How much frustration a ferromagnet on a 1/10-depleted square lattice survives, J = (−1, J₂, −1, −1)

Spins 1/2 sit on an infinite square lattice with 1/10 of its sites removed. Its 2D cell has nine sites (A, B1 to B4, C1 to C4), and C3(−1,0) is C3 shifted by (−1,0) cells. Each cell's 16 bonds form four symmetry classes:
class 1, J₁ = −1: A–B1, A–B2, A–B3, A–B4 (making four-arm stars)
class 2, J₂ > 0: B1–C3(−1,0), B2–C2, B3–C4, B4–C1 (making dimers)
class 3, J₃ = −1: B1–C1, B2–C3(−1,0), B3–C2, B4–C4 (making dimers)
class 4, J₄ = −1: B1–C4(−1,0), B2–C1(0,1), B3–C3, B4–C2(0,−1) (making dimers)
H = Σ J Sᵢ·Sⱼ counts each bond once, with ħ = 1. Bound J₂*, the largest J₂ at which the fully polarized state is a ground state.

Bounds are rounded outwards (lower ones down, upper ones up), and a tiny safety margin can shift even round values. Gaps come from the printed bounds.

Let p₁, p₂, p₃, p₄ average the singlet projector Π = 1/4 − S·S by class. A cell's energy exceeds the polarized state's by 4p₁ − 4J₂p₂ + 4p₃ + 4p₄. Three spins obey aΠ₁₂ + bΠ₂₃ ≥ Π₁₃/(1/a + 1/b) for a, b > 0, like conductances in series. The path B1–A–B2–C3(−1,0) spans a class-2 bond. Sharing each ferromagnetic coupling among that path's symmetry copies gives 1/2 to each of its two class-1 bonds and 1 to its one class-3 bond. So J₂* ≥ 1/(2 × 2 + 1) = 1/5.

To test a magnon, tilt the spins by small angles proportional to u = 0, −4, 4, −4, 4, −5, −5, −5, 5 on A, B1, B2, B3, B4, C1, C2, C3, C4, changing sign with each step along the first or second axis. A bond's Π is then proportional to (Δu)², and by class Σ(Δu)² is 4 × 4² = 64, 4 × 9² = 324, 4 × 1² = 4 and 4 × 1² = 4. So J₂* ≤ (64 + 4 + 4)/324 = 2/9 < 0.223.

Each of these optimized states lies below the polarized one for J₂ over its entry, by interval arithmetic.
state | J₂* ≤
18 unentangled spins, repeated by (1,1) (1,−1), with p₂ = 0.11 | 0.239
one 16-site and one 2-site cluster, repeated by (1,1) (1,−1), with p₂ = 0.16 | 0.239
one 16-site and one 2-site cluster joined by three 4-site and one 2-site gate, repeated by (1,1) (1,−1), with p₂ = 0.18 | 0.239
A search for compact bound states of two, three or four magnons found none that beats one magnon.

Spread the coefficients of 4p₁ − 4J₂p₂ + 4p₃ + 4p₄ over a cluster to make an operator W, perhaps with added terms whose weights cancel over equivalent places. If W ≥ 0, then summing its symmetry copies shows that no state lies below the polarized one, so J₂* ≥ J₂. Here are five of 48 clusters tried with tuned weights, each the best trade-off of bound and simplicity in its size range:
I, a class-3 bond with four of its five neighbours and one further site: B1, C1, A, B4, C4(−1,0), B2(0,−1), B2
II, a class-1 bond with its six neighbours and one further site: A, B1, B2, C3(−1,0), B4, C1, B3, C4(−1,0), C1(0,1)
III, A with its four neighbours and six further sites: A, B1, B2, B3, B4, C1, C2, C3(−1,0), C4, C1(0,1), C2(0,−1)
IV, A with its four neighbours and eight further sites: A, B1, B2, B3, B4, C1, C2, C4, C3(−1,0), B1(1,0), B2(0,−1), B3(−1,0), B4(0,1)
V, a square with its six neighbours and four further sites: B1, C3(−1,0), B3(−1,0), C4(−1,0), A, A(−1,0), B2, B4(−1,0), C1, C2(−1,0), B4, B2(−1,0), C1(0,1), C2(−1,−1)
The table has the best J₂ at which a search by Newton's method certified each, to 0.001, with the number of free weights in brackets.
cluster | sites | equal weights | tuned weights | added pair terms | added four-site terms | gap relative to 0.223 | seconds
I | 7 | 0.142 | 0.199 (3) | 0.199 (4) | none free | 11% | 0.2
II | 9 | 0.142 | 0.199 (6) | 0.199 (18) | not run | 11% | 0.3
III | 11 | 0.199 | 0.199 (3) | 0.199 (10) | not run | 11% | 0.3
IV | 13 | 0.199 | none free | none free | not run | 11% | 1
V | 14 | 0.181 | 0.199 (5) | 0.199 (10) | not run | 11% | 4

At J₂ = 0.19, number the sites of I from 1 to 7 and share out these weights evenly:
Π, class 1, total 4: 2.01 over 1–3; 1.94 over 3–4; 0.05 over 3–7
Π, class 2, total −0.76: −0.76 over 2–4
Π, class 3, total 4: 4 over 1–2
Π, class 4, total 4: 1.36 over 1–5; 2.64 over 2–6
Interval Cholesky factorization proves W ≥ 0.017 outside the polarized multiplet, where it vanishes, so J₂* ≥ 0.19. The table's 0.199 comes from a separate certificate at that J₂, with the weights tuned to seven decimals.

No cluster here improves on the 0.2 found by hand. So 0.200 ≤ J₂* ≤ 0.223. No state tried beats the single magnon's 0.223, but the bounds leave room for one.